LiH₆⁸⁺ as a centred hexagon: a lower bound from the local energy, built term by term

An electron moves around these fixed nuclei, with positions (x, y, z) in bohr:
  1: charge 3 at (0, 0, 0)
  2: charge 1 at (0.4, 0, 0)
  3: charge 1 at (0.2, 0.346, 0)
  4: charge 1 at (−0.2, 0.346, 0)
  5: charge 1 at (−0.4, 0, 0)
  6: charge 1 at (−0.2, −0.346, 0)
  7: charge 1 at (0.2, −0.346, 0)
E is the ground-state energy. In atomic units, without the constant repulsion between the nuclei, H = −∇²/2 + V, where V is the sum over the nuclei of −(charge)/(distance from the nucleus). Write Δ for ∇².
A variational calculation with many Gaussians gives E ≈ −17.768 (computed). The task is to prove a lower bound without a basis set.

Terms that are alike share a coefficient, and are written as sums:
  Σ is over all the nuclei
  Σ_A is over nucleus 1
  Σ_B is over nuclei 2, 3, 4, 5, 6 and 7
  Σ_K is over the pairs (1, 2), (1, 3), (1, 4), (1, 5), (1, 6) and (1, 7), 0.40 apart
  Σ_L is over the pairs (2, 3), (2, 7), (3, 4), (4, 5), (5, 6) and (6, 7), 0.40 apart
Inside a sum, a is the electron's distance from the first nucleus and b from the second. So |∇a| = 1 and Δa = 2/a, and c = ∇a·∇b is the cosine of the angle between the directions to the two nuclei. Also r² = x² + y² + z².

The local energy of φ = exp(−S) is
  W = Hφ/φ = V + ΔS/2 − |∇S|²/2.
For any state ψ, integration by parts gives ⟨ψ|H − W|ψ⟩ = ∫|∇ψ − ψ∇φ/φ|²/2 ≥ 0, so E ≥ inf W (Barta's inequality). Here S must be finite inside the region. It may have cusps, but no kink across a surface, which would add a delta function to W. W is concave in the coefficients of S, so optimizing them is a convex problem with one constraint for each configuration, and only a few constraints are active. Adding a multiple of f to S changes W at the rate Δf/2 − ∇S·∇f. It can raise the best bound by at most its coefficient times the sum of these rates, weighted by the active constraints' Lagrange multipliers. Limits are for ε → 0⁺. Where W diverges, the constraint is that its leading coefficient is not negative, and the rates are those of that coefficient. The rates use the printed coefficients. Multipliers and optimized values are only computed. The multipliers add up to 1, apart from those where W diverges, and negligible ones are left out. “Proved” means that W ≥ the bound was verified for all configurations by interval arithmetic on boxes, with 1/r as a coordinate far away, and with each pole bounded through its coefficient. Proved bounds are rounded down, and the gaps and their percentages come from the bounds and E as printed.

Start with S = α Σ_A(a) + β Σ_B(a), a product of orbitals on all the nuclei. W's poles at the nuclei must not be negative, so α ≥ 3 and β ≥ 1. But far away all the ∇a are parallel, so |∇S|² tends to at least 81, and the best bound is only −81/2. S needs each cusp only near its own nucleus.

Each new term comes from a scan of simple ones, with additive constants sized from the variational calculation. Every candidate in turn is added, with all the coefficients roughly optimized, and one is picked by how close its bound comes to the computed E, with a penalty for a long formula. The other candidates shown are sampled afterwards, favouring those that gain, but leaving out any that beat it or nearly tie. Pairs of the candidates shown are tried too, though some may be skipped. A pair is kept only if it looks clearly better than those tried that include the term picked and have no tiny coefficient. The search also tries dropping a term that it added earlier, or changing any additive constant in it. These tries are reported only when they are adopted.

Round 1. About 130 candidates are tried for a term γf, including these:
  f = z²/√(0.03 + r²), Δf = −7z²/((0.03 + r²)√(0.03 + r²)) + 3r²z²/((0.03 + r²)²√(0.03 + r²)) + 2/√(0.03 + r²).
  f = Σ_B(1/(0.03 + a²)), Δf = Σ_B(8a²/(0.03 + a²)³ − 6/(0.03 + a²)²).
  f = Σ_L(ab/(0.3 + a + b)), Δf = Σ_L(2a/(b(0.3 + a + b)) + 2b/(a(0.3 + a + b)) + 2c/(0.3 + a + b) − 2a(2 + c)/(0.3 + a + b)² − 2b(2 + c)/(0.3 + a + b)² + 4ab(1 + c)/(0.3 + a + b)³).
  f = 1/Σ(1/(0.5 + a)), for which, with m for the sum, ∇m = Σ((−1/(0.5 + a)²)∇a), Δm = Σ(2/(0.5 + a)³ − 2/(a(0.5 + a)²)) and Δf = 2|∇m|²/m³ − Δm/m².
  f = ln(10 Σ_A(exp(−3a)) + Σ_B(exp(−3a))).
  f = Σ_K((a − b)²), Δf = Σ_K(12 − 4a/b − 4b/a − 4c).
  f = z²/√(0.3 + r²), Δf = −7z²/((0.3 + r²)√(0.3 + r²)) + 3r²z²/((0.3 + r²)²√(0.3 + r²)) + 2/√(0.3 + r²).
With all the coefficients optimized again:
  f | best γ | bound
  z²/√(0.03 + r²) | no gain (meaning under about 1% of what is left to gain)
  Σ_B(1/(0.03 + a²)) | no gain
  Σ_L(ab/(0.3 + a + b)) | 3.5 | −19.52
  1/Σ(1/(0.5 + a)) | 18 | −18.59
  ln(10 Σ_A(exp(−3a)) + Σ_B(exp(−3a))) | −1.3 | −18.02
  Σ_K((a − b)²) | −0.39 | −18.98
  z²/√(0.3 + r²) | no gain
Keep ln(10 Σ_A(exp(−3a)) + Σ_B(exp(−3a))), so that S = α Σ_A(a) + β Σ_B(a) + γ ln(10 Σ_A(exp(−3a)) + Σ_B(exp(−3a))).
With γ = −1.3, β = 0.27 and α = −0.3, E ≥ −18.03 is proved, which leaves a gap of 0.26 to the computed E.
At the optimum, the active constraints are:
  (1) (0.14, 0.25, 0.19), 0.22 from nucleus 3: multiplier 1
  (2) (ε, 0, 0), on nucleus 1: εW → α − 2.54γ − 3 (to three digits), multiplier 0.96

Round 2. About 90 candidates are tried for a term δf, including these:
  f = 1/(0.3 + r²), Δf = 8r²/(0.3 + r²)³ − 6/(0.3 + r²)².
  f = Σ_K(1/(0.03 + ab)), Δf = Σ_K(−2a/(b(0.03 + ab)²) − 2b/(a(0.03 + ab)²) − 2c/(0.03 + ab)² + 2a²/(0.03 + ab)³ + 2b²/(0.03 + ab)³ + 4abc/(0.03 + ab)³).
  f = 1/Σ(a), for which, with m for the sum, ∇m = Σ((1)∇a), Δm = Σ(2/a) and Δf = 2|∇m|²/m³ − Δm/m².
  f = 1/(0.1 + r²), Δf = 8r²/(0.1 + r²)³ − 6/(0.1 + r²)².
  f = z²/(0.1 + r²), Δf = 2/(0.1 + r²) − 14z²/(0.1 + r²)² + 8r²z²/(0.1 + r²)³.
With all the coefficients optimized again:
  f | rates at (1), (2) | weighted sum | best δ | bound
  1/(0.3 + r²) | 4.5, 0 | 4.5 | 0.013 | −17.968
  Σ_K(1/(0.03 + ab)) | 380, −2700 | −2200 | −0.000053 | −17.976
  1/Σ(a) | 0.66, −0.17 | 0.50 | 0.38 | −17.851
  1/(0.1 + r²) | 38, 0 | 38 | 0.0021 | −17.956
  z²/(0.1 + r²) | −1.8, 0 | −1.8 | −0.039 | −17.996
Keep 1/Σ(a), so that S = α Σ_A(a) + β Σ_B(a) + γ ln(10 Σ_A(exp(−3a)) + Σ_B(exp(−3a))) + δ/Σ(a).
With δ = 0.37, γ = −1.34, β = 0.299 and α = −0.336, E ≥ −17.855 is proved, which leaves a gap of 0.087.
At the optimum, the active constraints are:
  (1) (0, 0.21, 0.06), 0.22 from nucleus 1: multiplier 0.51
  (2) (0.23, 0.4, 0.21), 0.22 from nucleus 3: multiplier 0.49
  (3) (ε, 0, 0), on nucleus 1: εW → α − 2.54γ − 0.174δ − 3 (to three digits), multiplier 0.57

Round 3. About 70 candidates are tried for a term ηf, including these:
  f = z²/(0.3 + r²)², Δf = 2/(0.3 + r²)² − 28z²/(0.3 + r²)³ + 24r²z²/(0.3 + r²)⁴.
  f = z²/(0.3 + r²), Δf = 2/(0.3 + r²) − 14z²/(0.3 + r²)² + 8r²z²/(0.3 + r²)³.
  f = Σ_K(1/(a + b)), Δf = Σ_K(−2/(a(a + b)²) − 2/(b(a + b)²) + 4(1 + c)/(a + b)³).
  f = Σ_L((a − b)²/(a + b)²), Δf = Σ_L(4(a − b)/(a(a + b)²) − 4(a − b)/(b(a + b)²) + 4(1 − c)/(a + b)² − 4(a − b)²/(a(a + b)³) − 4(a − b)²/(b(a + b)³) + 12(1 + c)(a − b)²/(a + b)⁴).
  f = Σ_K(1/(a² + b²)), Δf = Σ_K(−12/(a² + b²)² + 8a²/(a² + b²)³ + 8b²/(a² + b²)³ + 16abc/(a² + b²)³).
  f = Σ_L(1/(0.1 + ab)), Δf = Σ_L(−2a/(b(0.1 + ab)²) − 2b/(a(0.1 + ab)²) − 2c/(0.1 + ab)² + 2a²/(0.1 + ab)³ + 2b²/(0.1 + ab)³ + 4abc/(0.1 + ab)³).
  f = ln(Σ(1/(0.5 + a))), for which, with m for the sum, ∇m = Σ((−1/(0.5 + a)²)∇a), Δm = Σ(2/(0.5 + a)³ − 2/(a(0.5 + a)²)) and Δf = Δm/m − |∇m|²/m².
With all the coefficients optimized again:
  f | rates at (1), (2), (3) | weighted sum | best η | bound
  z²/(0.3 + r²)² | 6.3, −0.0054, 0 | 3.2 | 0.0061 | −17.840
  z²/(0.3 + r²) | 2.3, −0.19, 0 | 1.1 | 0.034 | −17.823
  Σ_K(1/(a + b)) | −17, 41, −38 | −10 | −0.00023 | −17.850
  Σ_L((a − b)²/(a + b)²) | 7.6, 5.0, 0 | 6.3 | 0.0046 | −17.838
  Σ_K(1/(a² + b²)) | −380, 180, 0 | −110 | −0.000052 | −17.849
  Σ_L(1/(0.1 + ab)) | −81.7, 116, 0 | 15 | 0.00089 | −17.841
  ln(Σ(1/(0.5 + a))) | −1.33, 1.90, −0.461 | −0.010 | no gain
Keep z²/(0.3 + r²), so that S = α Σ_A(a) + β Σ_B(a) + γ ln(10 Σ_A(exp(−3a)) + Σ_B(exp(−3a))) + δ/Σ(a) + ηz²/(0.3 + r²).
With η = 0.034, δ = 0.48, γ = −1.282, β = 0.303 and α = −0.172, E ≥ −17.824 is proved, which leaves a gap of 0.056.
At the optimum, the active constraints are:
  (1) (0.21, 0.36, 0.22), 0.22 from nucleus 3: multiplier 0.3
  (2) (0.11, 0.2, 0), 0.17 from nucleus 3: multiplier 0.28
  (3) (0, 0, 0.12), 0.12 from nucleus 1: multiplier 0.18
  (4) (0.28, 0.49, 0), 0.16 from nucleus 3: multiplier 0.13
  (5) (0, 0, 0.38), 0.38 from nucleus 1: multiplier 0.11

Round 4. About 55 candidates are tried for a term ζf, including these:
  f = Σ_B(1/(0.3 + a²)), Δf = Σ_B(8a²/(0.3 + a²)³ − 6/(0.3 + a²)²).
  f = Σ_K(1/(a² + b²)).
  f = z²/√(0.1 + r²), Δf = −7z²/((0.1 + r²)√(0.1 + r²)) + 3r²z²/((0.1 + r²)²√(0.1 + r²)) + 2/√(0.1 + r²).
  f = Σ_B(ln(0.03 + a²)), Δf = Σ_B(6/(0.03 + a²) − 4a²/(0.03 + a²)²).
  f = Σ_L(1/(a² + b²)), Δf = Σ_L(−12/(a² + b²)² + 8a²/(a² + b²)³ + 8b²/(a² + b²)³ + 16abc/(a² + b²)³).
  f = Σ_L(1/(0.3 + ab)), Δf = Σ_L(−2a/(b(0.3 + ab)²) − 2b/(a(0.3 + ab)²) − 2c/(0.3 + ab)² + 2a²/(0.3 + ab)³ + 2b²/(0.3 + ab)³ + 4abc/(0.3 + ab)³).
One more from the sample is left out, because its weighted sum of rates is unreliable.
With all the coefficients optimized again:
  f | rates at (1), (2), (3), (4), (5) | weighted sum | best ζ | bound
  Σ_B(1/(0.3 + a²)) | 22, −38, −18, 27, 40 | 0.63 | 0.0024 | −17.822
  Σ_K(1/(a² + b²)) | 200, −750, 48, 160, 220 | −96 | −0.000070 | −17.820
  z²/√(0.1 + r²) | −0.447, 2.56, −0.597, 1.55, −5.94 | 0.023 | no gain
  Σ_B(ln(0.03 + a²)) | −30.0, 53.1, 13.4, −36.0, −39.8 | −0.78 | no gain
  Σ_L(1/(a² + b²)) | 150, −210, 91, 170, 130 | 39 | no gain
  Σ_L(1/(0.3 + ab)) | 26, −41, −15, 31, 40 | 2.1 | 0.0082 | −17.818
Keep Σ_L(1/(0.3 + ab)), so that S = α Σ_A(a) + β Σ_B(a) + γ ln(10 Σ_A(exp(−3a)) + Σ_B(exp(−3a))) + δ/Σ(a) + ηz²/(0.3 + r²) + ζ Σ_L(1/(0.3 + ab)).
With ζ = 0.008, η = 0.035, δ = 0.42, γ = −1.34, β = 0.3245 and α = −0.33, E ≥ −17.82 is proved, which leaves a gap of 0.052.
At the optimum, the active constraints are:
  (1) (0.2, 0.34, 0.23), 0.23 from nucleus 3: multiplier 0.47
  (2) (0.12, 0.2, 0.02), 0.17 from nucleus 3: multiplier 0.42
  (3) (0, 0, 0.53), 0.53 from nucleus 1: multiplier 0.11
  (4) (ε, 0, 0), on nucleus 1: εW → α − 2.54γ − 0.174δ − 3 (to three digits), multiplier 0.78

Round 5. About 50 candidates are tried for a term κf, including these:
  f = Σ_B(1/(0.1 + a²)), Δf = Σ_B(8a²/(0.1 + a²)³ − 6/(0.1 + a²)²).
  f = Σ_K(ln(0.03 + (a − b)²)), Δf = Σ_K(4(a − b)/(a(0.03 + (a − b)²)) − 4(a − b)/(b(0.03 + (a − b)²)) + 4(1 − c)/(0.03 + (a − b)²) + 8(a − b)²(c − 1)/(0.03 + (a − b)²)²).
  f = Σ_K(b/(0.3 + a)), Δf = Σ_K(2/(b(0.3 + a)) − 2b/(a(0.3 + a)²) − 2c/(0.3 + a)² + 2b/(0.3 + a)³).
  f = Σ_K((a − b)²).
  f = Σ_L((a − b)⁴), Δf = Σ_L(8(a − b)³/a − 8(a − b)³/b + 24(1 − c)(a − b)²).
  f = Σ_A(1/(0.3 + a²)), Δf = Σ_A(8a²/(0.3 + a²)³ − 6/(0.3 + a²)²).
With all the coefficients optimized again:
  f | rates at (1), (2), (3), (4) | weighted sum | best κ | bound
  Σ_B(1/(0.1 + a²)) | 75, −170, 110, 0 | −24 | −0.00052 | −17.807
  Σ_K(ln(0.03 + (a − b)²)) | 20, 70, 33, −25 | 23 | 0.00025 | −17.814
  Σ_K(b/(0.3 + a)) | 3.6, 21, 0.044, −27 | −11 | −0.00070 | −17.812
  Σ_K((a − b)²) | 0.82, 3.5, 3.4, −4.8 | −1.5 | −0.0053 | −17.811
  Σ_L((a − b)⁴) | 0.43, 0.68, 0.00000040, 0 | 0.49 | 0.056 | −17.801
  Σ_A(1/(0.3 + a²)) | 10, −7.9, 12, 0 | 2.7 | 0.0031 | −17.811
Keep Σ_L((a − b)⁴), so that S = α Σ_A(a) + β Σ_B(a) + γ ln(10 Σ_A(exp(−3a)) + Σ_B(exp(−3a))) + δ/Σ(a) + ηz²/(0.3 + r²) + ζ Σ_L(1/(0.3 + ab)) + κ Σ_L((a − b)⁴).
With κ = 0.06, ζ = 0.01, η = 0.03, δ = 0.37, γ = −1.38, β = 0.3266 and α = −0.44, E ≥ −17.802 is proved, which leaves a gap of 0.034.
At the optimum, the active constraints are:
  (1) (0.001, 0.203, 0.105), 0.23 from nucleus 1: multiplier 0.55
  (2) (0.269, 0.465, 0), 0.14 from nucleus 3: multiplier 0.22
  (3) (0, 0, 0.58), 0.58 from nucleus 1: multiplier 0.15
  (4) (0, 0, 0.14), 0.14 from nucleus 1: multiplier 0.08
  (5) (ε, 0, 0), on nucleus 1: εW → α − 2.54γ − 0.174δ − 3 (to three digits), multiplier 0.29

Round 6. About 45 candidates are tried for a term νf, including these:
  f = z²/(0.03 + r²)², Δf = 2/(0.03 + r²)² − 28z²/(0.03 + r²)³ + 24r²z²/(0.03 + r²)⁴.
  f = Σ_K(ln(0.03 + ab)), Δf = Σ_K(2a/(b(0.03 + ab)) + 2b/(a(0.03 + ab)) + 2c/(0.03 + ab) − a²/(0.03 + ab)² − b²/(0.03 + ab)² − 2abc/(0.03 + ab)²).
  f = ln(Σ(1/(0.2 + a)⁴)), for which, with m for the sum, ∇m = Σ((−4/(0.2 + a)⁵)∇a), Δm = Σ(20/(0.2 + a)⁶ − 8/(a(0.2 + a)⁵)) and Δf = Δm/m − |∇m|²/m².
  f = Σ_K(ln(0.3 + (a − b)²)), Δf = Σ_K(4(a − b)/(a(0.3 + (a − b)²)) − 4(a − b)/(b(0.3 + (a − b)²)) + 4(1 − c)/(0.3 + (a − b)²) + 8(a − b)²(c − 1)/(0.3 + (a − b)²)²).
  f = z²/√(0.1 + r²).
With all the coefficients optimized again:
  f | rates at (1), (2), (3), (4), (5) | weighted sum | best ν | bound
  z²/(0.03 + r²)² | 22, 9.9, 23, −1200, 0 | −78 | −0.0000081 | −17.800
  Σ_K(ln(0.03 + ab)) | −1.4, −58, −64, 45, 80 | 3.7 | no gain
  ln(Σ(1/(0.2 + a)⁴)) | 16, −1.5, 18, −0.035, −19 | 5.7 | 0.00088 | −17.798
  Σ_K(ln(0.3 + (a − b)²)) | 14, −8.0, 8.7, −9.1, −10 | 3.6 | 0.0033 | −17.794
  z²/√(0.1 + r²) | 1.1, 1.6, −6.5, −1.3, 0 | −0.12 | −0.036 | −17.799
Keep Σ_K(ln(0.3 + (a − b)²)), so that S = α Σ_A(a) + β Σ_B(a) + γ ln(10 Σ_A(exp(−3a)) + Σ_B(exp(−3a))) + δ/Σ(a) + ηz²/(0.3 + r²) + ζ Σ_L(1/(0.3 + ab)) + κ Σ_L((a − b)⁴) + ν Σ_K(ln(0.3 + (a − b)²)).
With ν = 0.003, κ = 0.06, ζ = 0.01, η = 0.032, δ = 0.39, γ = −1.397, β = 0.3198 and α = −0.4484, E ≥ −17.795 is proved, which leaves a gap of 0.027.

In all, S = −0.4484 Σ_A(a) + 0.3198 Σ_B(a) − 1.397 ln(10 Σ_A(exp(−3a)) + Σ_B(exp(−3a))) + 0.39/Σ(a) + 0.032z²/(0.3 + r²) + 0.01 Σ_L(1/(0.3 + ab)) + 0.06 Σ_L((a − b)⁴) + 0.003 Σ_K(ln(0.3 + (a − b)²))
gives E ≥ −17.795. The gap is 0.15% of the binding energy, −E.